The Jordan–Wigner solution of the XY model in a field on a square

Each site has a spin ½ with Pauli matrices X, Y, Z, and a string is a product of these. Enclose the lowest eigenvalue E₀ of
  (a) H = X₁X₂ − 3X₂X₃ − 3X₃X₄ + X₁X₄ + 2Y₁Y₂ − Y₂Y₃ − Y₃Y₄ + 2Y₁Y₄ − Z₁ − Z₂ − Z₃ − Z₄
  (b) H = −2X₁X₂ − 2X₂X₃ − 2X₃X₄ − 2X₁X₄ − Y₁Y₂ − Y₂Y₃ − Y₃Y₄ − Y₁Y₄ − 2Z₁ − 2Z₂ − 2Z₃ − 2Z₄
  (c) H = −X₁X₂ − X₂X₃ − X₃X₄ − X₁X₄ + 2Y₁Y₂ + 2Y₂Y₃ − Y₃Y₄ − Y₁Y₄ − 2Z₁ − 3Z₂ − 2Z₃ − 3Z₄

Bounds, including intermediate ones, are rounded outwards (lower ones down, upper ones up). Percentages come from the rounded numbers as printed.

(a) Let aⱼ = Z₁⋯Zⱼ₋₁Xⱼ and bⱼ = Z₁⋯Zⱼ₋₁Yⱼ, which all anticommute and square to 1. The parity Π = Z₁Z₂Z₃Z₄ commutes with H. Then X₁X₂ = ia₂b₁, X₂X₃ = ia₃b₂, X₃X₄ = ia₄b₃, X₁X₄ = −ia₁b₄Π, Y₁Y₂ = ia₁b₂, Y₂Y₃ = ia₂b₃, Y₃Y₄ = ia₃b₄, Y₁Y₄ = −ia₄b₁Π, Z₁ = −ia₁b₁, Z₂ = −ia₂b₂, Z₃ = −ia₃b₃, Z₄ = −ia₄b₄. So H = Σ Mⱼₖ iaⱼbₖ in each sector. Rotating the a's and the b's separately makes M diagonal, so the levels are Σ ±ε over its singular values ε. The level −Σε has Π = sign det M, and each change of a sign flips Π.

For Π = 1, M = [[1, 2, 0, −1], [1, 1, −1, 0], [0, −3, 1, −1], [−2, 0, −3, 1]] and MMᵀ = [[6, 3, −5, −3], [3, 3, −4, 1], [−5, −4, 11, −4], [−3, 1, −4, 14]], with characteristic polynomial x⁴ − 34x³ + 321x² − 593x + 256. Its roots x = ε² give
  0.79 < ε < 0.8, where it goes from about 2.8 to −0.78
  1.27 < ε < 1.28, where it goes from about −1.3 to 3.8
  3.73 < ε < 3.74, where it goes from about 45 to −2.3
  4.21 < ε < 4.22, where it goes from about −37 to 51
As det M = 16, no mode need be excited. The lowest level is at least −0.8 − 1.28 − 3.74 − 4.22 = −10.04 and at most −10.000.

For Π = −1, M = [[1, 2, 0, 1], [1, 1, −1, 0], [0, −3, 1, −1], [2, 0, −3, 1]] and MMᵀ = [[6, 3, −7, 3], [3, 3, −4, 5], [−7, −4, 11, −4], [3, 5, −4, 14]], with characteristic polynomial x⁴ − 34x³ + 273x² − 349x + 100. Its roots x = ε² give
  0.64 < ε < 0.65, where it goes from about 0.54 to −1.3
  1.03 < ε < 1.04, where it goes from about −2.3 to 0.24
  3.14 < ε < 3.15, where it goes from about 60 to −6.5
  4.75 < ε < 4.76, where it goes from about −168 to 411
As det M = −10, no mode need be excited. The lowest level is at least −0.65 − 1.04 − 3.15 − 4.76 = −9.6 and at most −9.560.

So −10.040 ≤ E₀ ≤ −10.000, and the ground state has Π = 1. The term-by-term bound, −18, is 79% deeper than this lower bound.

(b) For Π = 1, M = [[2, −1, 0, 2], [−2, 2, −1, 0], [0, −2, 2, −1], [1, 0, −2, 2]] and MMᵀ = [[9, −6, 0, 6], [−6, 9, −6, 0], [0, −6, 9, −6], [6, 0, −6, 9]], with characteristic polynomial x⁴ − 36x³ + 342x² − 324x + 81 = (x² − 18x + 9)². Its roots x = ε² give
  ε² = 9 − 6√2, so 0.717 < ε < 0.718, twice
  ε² = 9 + 6√2, so 4.181 < ε < 4.182, twice
As det M = 9, no mode need be excited. The lowest level is at least −0.718 − 0.718 − 4.182 − 4.182 = −9.8 and at most −9.796.

For Π = −1, M = [[2, −1, 0, −2], [−2, 2, −1, 0], [0, −2, 2, −1], [−1, 0, −2, 2]] and MMᵀ = [[9, −6, 4, −6], [−6, 9, −6, 4], [4, −6, 9, −6], [−6, 4, −6, 9]], with characteristic polynomial x⁴ − 36x³ + 310x² − 900x + 625 = (x − 25)(x − 5)²(x − 1). Its roots x = ε² give
  ε² = 25, so ε = 5
  ε² = 5, so ε = √5, twice
  ε² = 1, so ε = 1
As det M = −25, no mode need be excited. The lowest level is −1 − √5 − √5 − 5 = −6 − 2√5 ≈ −10.4721.

So E₀ = −6 − 2√5 ≈ −10.4721, and the ground state has Π = −1. The term-by-term bound, −20, is 91% too low.

(c) For Π = 1, M = [[2, 2, 0, 1], [−1, 3, 2, 0], [0, −1, 2, −1], [1, 0, −1, 3]] and MMᵀ = [[9, 4, −3, 5], [4, 14, 1, −3], [−3, 1, 6, −5], [5, −3, −5, 11]], with characteristic polynomial x⁴ − 40x³ + 498x² − 1969x + 2401. Its roots x = ε² give
  1.59 < ε < 1.6, where it goes from about 0.57 to −4.1
  1.8 < ε < 1.81, where it goes from about −1.0 to 4.0
  4.02 < ε < 4.03, where it goes from about 25 to −0.94
  4.24 < ε < 4.25, where it goes from about −2.0 to 34
As det M = 49, no mode need be excited. The lowest level is at least −1.6 − 1.81 − 4.03 − 4.25 = −11.69 and at most −11.650.

For Π = −1, M = [[2, 2, 0, −1], [−1, 3, 2, 0], [0, −1, 2, −1], [−1, 0, −1, 3]] and MMᵀ = [[9, 4, −1, −5], [4, 14, 1, −1], [−1, 1, 6, −5], [−5, −1, −5, 11]], with characteristic polynomial x⁴ − 40x³ + 514x² − 2245x + 1521. Its roots x = ε² give
  0.9 < ε < 0.91, where it goes from about 19 to −7.9
  2.79 < ε < 2.8, where it goes from about −4.7 to 16
  3.56 < ε < 3.57, where it goes from about 0.93 to −24
  4.32 < ε < 4.33, where it goes from about −48 to 53
As det M = 39, the lowest mode must be excited. The lowest level is at least −2.8 − 3.57 − 4.33 + 0.9 = −9.8 and at most −9.760.

So −11.690 ≤ E₀ ≤ −11.650, and the ground state has Π = 1. The term-by-term bound, −20, is 71% deeper than this lower bound.